The fourth [3,1]D level of four electrons on a many-valley donor of charge 10, by projecting the repulsion

In an isotropic effective-mass model, four electrons with spin and valley labels are bound to a fixed charge Z = 10. In the continuum and in effective hartree, H = Σᵢ(pᵢ²/2 − 10/rᵢ) + Σᵢ<ⱼ 1/rᵢⱼ. The sector [3,1]D has an orbital function of Young symmetry [3,1] (three electrons can share an orbital, but not four), L = 2 and even parity, with multiplets at E₁ ≤ E₂ ≤ …. Enclose E₄.

Bounds and ranges are rounded outwards (lower ends down, upper ends up), with levels without repulsion and the blocks' levels rounded down. The shares kept and each step's gap come from the printed numbers.

Without repulsion the orbitals lie at −50/n², and [3,1]D begins with 1s³3d at −155.556; 1s³4d at −153.125; 1s³5d at −152; 1s³6d at −151.389; 1s³7d at −151.021. So E₄ ≥ −151.389. As Z → ∞ the fourth level becomes 1s³6d. The hydrogenic Slater integrals of 1s³6d, in units of Z, are F⁰ = 5/8 for 1s²; F⁰ = 0.02776, G² = 2.212×10⁻⁴ for 1s6d.

For a projector P on pair functions, Cauchy–Schwarz gives 1/r₁₂ ≥ P(P r₁₂ P)⁻¹P (Bazley). With a single function this replaces ⟨1/r₁₂⟩ by 1/⟨r₁₂⟩. At Z = 10 the six pairs of 1s³6d [3,1]D are:
pair | number | ⟨1/r₁₂⟩ | ⟨r₁₂⟩ | share kept
1s² [2]S | 3 | F⁰ = 6.250 | 0.2188 | 73%
1s6d [1,1]D | 2 | F⁰ − G²/5 = 0.2772 | 5.103 | 71%
1s6d [2]D | 1 | F⁰ + G²/5 = 0.2780 | 5.103 | 70%
Summed over pairs, that keeps 14.3 of a repulsion of 19.6.

Let P cover all pairs from 1s, 3d–6d, so that an electron outside this set feels no repulsion. Lower all omitted orbitals of each l to the first of them, written for instance ≥7d (Fox). This comparison Hamiltonian splits into blocks. The inner block, with all four in the set, has 724 states, starting at −139.056, −137.843, −137.281 and −136.717. The others have infinitely degenerate levels. Here are the lowest few, one for each symmetry of the core, which is named by its largest component:
1s³ [3]S + ≥7d: −136.286 − 50/49 ≥ −137.307
1s² [2]S + ≥2p, ≥2p: −95.429 − 50/4 − 50/4 ≥ −120.429
The first undercuts −136.717, so E₄ ≥ −137.307.

Next we add hydrogenic shells or compact orbitals r^(l+j) exp(−20r), j = 0, 1, …, whose one-electron levels are also replaced by lower bounds. Compact (1,1) means one s and one p in all. At each step E₄ lies above the lesser of the two block columns, and below full CI in the same orbitals, all verified in interval arithmetic. Gaps are relative to 18.666, the best CI energy's rise above −151.389, and times leave out the integrals and the other moves.
step | added | states | inner block's fourth level | lowest other block | CI | gap | seconds | other moves tried, and their gaps
1 | 1s, 3d–6d | 724 | −136.717 | [3]S + ≥7d at −137.307 | −130.894 | 34% | 0.4 | –
2 | compact (1,1) | 1117 | −133.999 | [3]S + ≥7d at −134.588 | −131.200 | 18% | 0.3 | 7d–8d: 27%
3 | 7d–8d | 4295 | −134.257 | [3]S + ≥9d at −134.185 | −132.230 | 11% | 2.4 | compact (2,2,1): 12%
4 | compact (2,2,1) | 9939 | −133.406 | [3]S + ≥9d at −133.334 | −132.573 | 4.5% | 7.3 | 9d: 11%
5 | compact (3,3,2,1) | 26212 | −133.149 | [3]S + ≥9d at −133.078 | −132.688 | 2.5% | 22 | 9d: 4.5%; 4f: 4.5%
6 | compact (5,4,3,2) | 65544 | −133.045 | [3]S + ≥9d at −132.974 | −132.723 | 1.7% | 37 | 9d: 2.5%; 4f: 2.5%
Step 3 moves the limiting block's ≥7d to ≥9d, worth 50(1/49 − 1/81) = 0.403, and the bound, now set by the inner block, gains 0.331. Thus −133.045 ≤ E₄ ≤ −132.723, from step 6.

These diagnostics are uncertified, and use unrounded values. The last CI state's repulsion of 17.7 comes mainly from the pair symmetries below. The fourth column is the share that the projection misses in each step's own CI state. The last is how far the fourth inner level, whichever state that then is, falls if this symmetry's repulsion is dropped.
symmetry | pairs | repulsion | missed at steps 1–6 | fall
[2]S | 3.00 | 17.2 | 27%, 6.6%, 6.6%, 3.1%, 2.2%, 1.8% | 17.6
[1,1]D | 2.00 | 0.377 | 29%, 29%, 1.7%, 1.5%, 1.1%, 0.82% | 0.458
[2]D | 1.00 | 0.189 | 29%, 29%, 1.8%, 1.6%, 1.2%, 0.86% | 0.218
In all 0.31 is missed, 98% of it in [2]S pairs, against a last gap of 0.322. Traces aside, the CI state (in brackets, the inner block's) has 2.999 (2.999) s and 1.000 (1.000) d electrons, and in unscreened orbitals it includes 80% (72%) 1s³7d, 7.6% (9.9%) 1s³5d, 4.7% (9.6%) 1s³6d and 3.8% (4.2%) 1s³4d.

The [3,1]D continuum starts at the lowest [3]S level of three electrons, which a separate calculation puts in [−132.06, −132.05]. So E₄ is bound by 0.66 to 1.00. Step 6's other eigenvalues put E₁ in [−135.116, −134.760], E₂ in [−133.908, −133.569] and E₃ in [−133.349, −133.020]. With the inner block's next level in place of its fourth, the best step gives only E₅ ≥ −132.974, which proves no gap above E₄.

Beyond first order, Δ = E₄ + (109/72)Z² − 1.95824Z lies in [−1.239, −0.916]. Projection and CI at other charges give:
Z = 6 (1s, 3d–8d + 14 compact): E₄ in [−43.930, −43.664], Δ in [−1.180, −0.913]
Z = 18 (1s, 3d–7d + 14 compact): E₄ in [−456.858, −456.112], Δ in [−1.607, −0.860]